Delsarte–Yudin bounds for 14 particles on the sphere S⁴ with the attractive–repulsive power law r³ − 2r²

N = 14 classical particles lie on the unit sphere in ℝ⁵, and r is the chord between two. The energy E sums r³ − 2r² over all 91 pairs, and E₀ is its minimum. Particles may coincide.

Bounds are rounded outwards (lower ones down, upper ones up). Gaps and the slack on the trial come from the printed bounds.

Write r³ − 2r² as f(t), with t = x·y = 1 − r²/2. The zonal polynomials of S⁴ are P₁ = t, P₂ = (5t² − 1)/4, P₃ = (7t³ − 3t)/4, P₄ = (21t⁴ − 14t² + 1)/8, P₅ = (33t⁵ − 30t³ + 5t)/8, … By the addition theorem, each structure factor S_k = 1 + (1/7) Σ_pairs P_k(t) is a sum of squares. For h = Σ c_k P_k,
E = 98 c₀ − 7 h(1) + Σ_pairs (f − h) + 7 Σ_(k≥1) c_k S_k,
so E₀ ≥ 98 c₀ − 7 h(1) if h ≤ f and c₁, c₂, … ≥ 0. Numerically f = −0.952 − 0.156 P₁ + 0.895 P₂ + 0.128 P₃ + 0.0414 P₄ + 0.0180 P₅ + 0.00924 P₆ + … The negative P₁ term rules out h = f.

Linear programs find h, and interval arithmetic proves h ≤ f. The dual optimum (uncertified) gives a particle w partners at each contact point t, and its first negative S_k shows the least degree worth trying next.
degree | t (w) with w ≥ 0.01 | f(t) | lower bound | next S_k ≤ −0.002 (k ≤ 20) | seconds
1 | 0.111 (13) | −1.185 | −107.9 | S₂ = −2.0 | 0.04
2 | 0.372 (13) | −1.104 | −100.50 | S₃ = −1.5 | 0.04
3 | 0.176 (9.9), 0.697 (3.1) | −1.18, −0.74 | −97.95 | – | 0.05

The best of 300 descents has, numerically, 4 kinds of site (4 + 4 + 4 + 2), with t from −0.285 to 0.560. Its S_k start 3.7, 0.091, 0.32, 0.43, 0.62, 1.4. Its verified energy gives −97.95 ≤ E₀ ≤ −96.08. Random positions average −86.67, so the correlation energy (the amount that the upper bound saves) is 9.41. Relative to the correlation energy, the gap is 126% at degree 1, 47% at 2 and 20% at 3.

A short certificate is exactly
h = −1.005 + 0.69 P₂ + 0.26 P₃,
with h ≤ f proved on 13 subintervals. It has h(1) = −0.055 against f(1) = 0, so E₀ ≥ −98.11. Its slack on the trial is 2.03. From unrounded values, the S_k supply 50.6% of that, including S₂ (21.9%) and S₃ (28.7%). The table shares out the rest, assigning the trial's pairs to the nearest local minimum of f − h.
t | P₂, P₃ | f | h | pairs | share of slack
0.194 | −0.203, −0.133 | −1.177 | −1.180 | 52 | 44.7%
0.719 | 0.396, 0.111 | −0.703 | −0.703 | 39 | 4.7%

The same h gives E₀ ≥ −0.5025N² + 0.0275N for every N.
N | lower | upper
12 | −72.03 | −70.50
13 | −84.57 | −82.80
14 | −98.11 | −96.08
15 | −112.65 | −110.38
16 | −128.20 | −125.62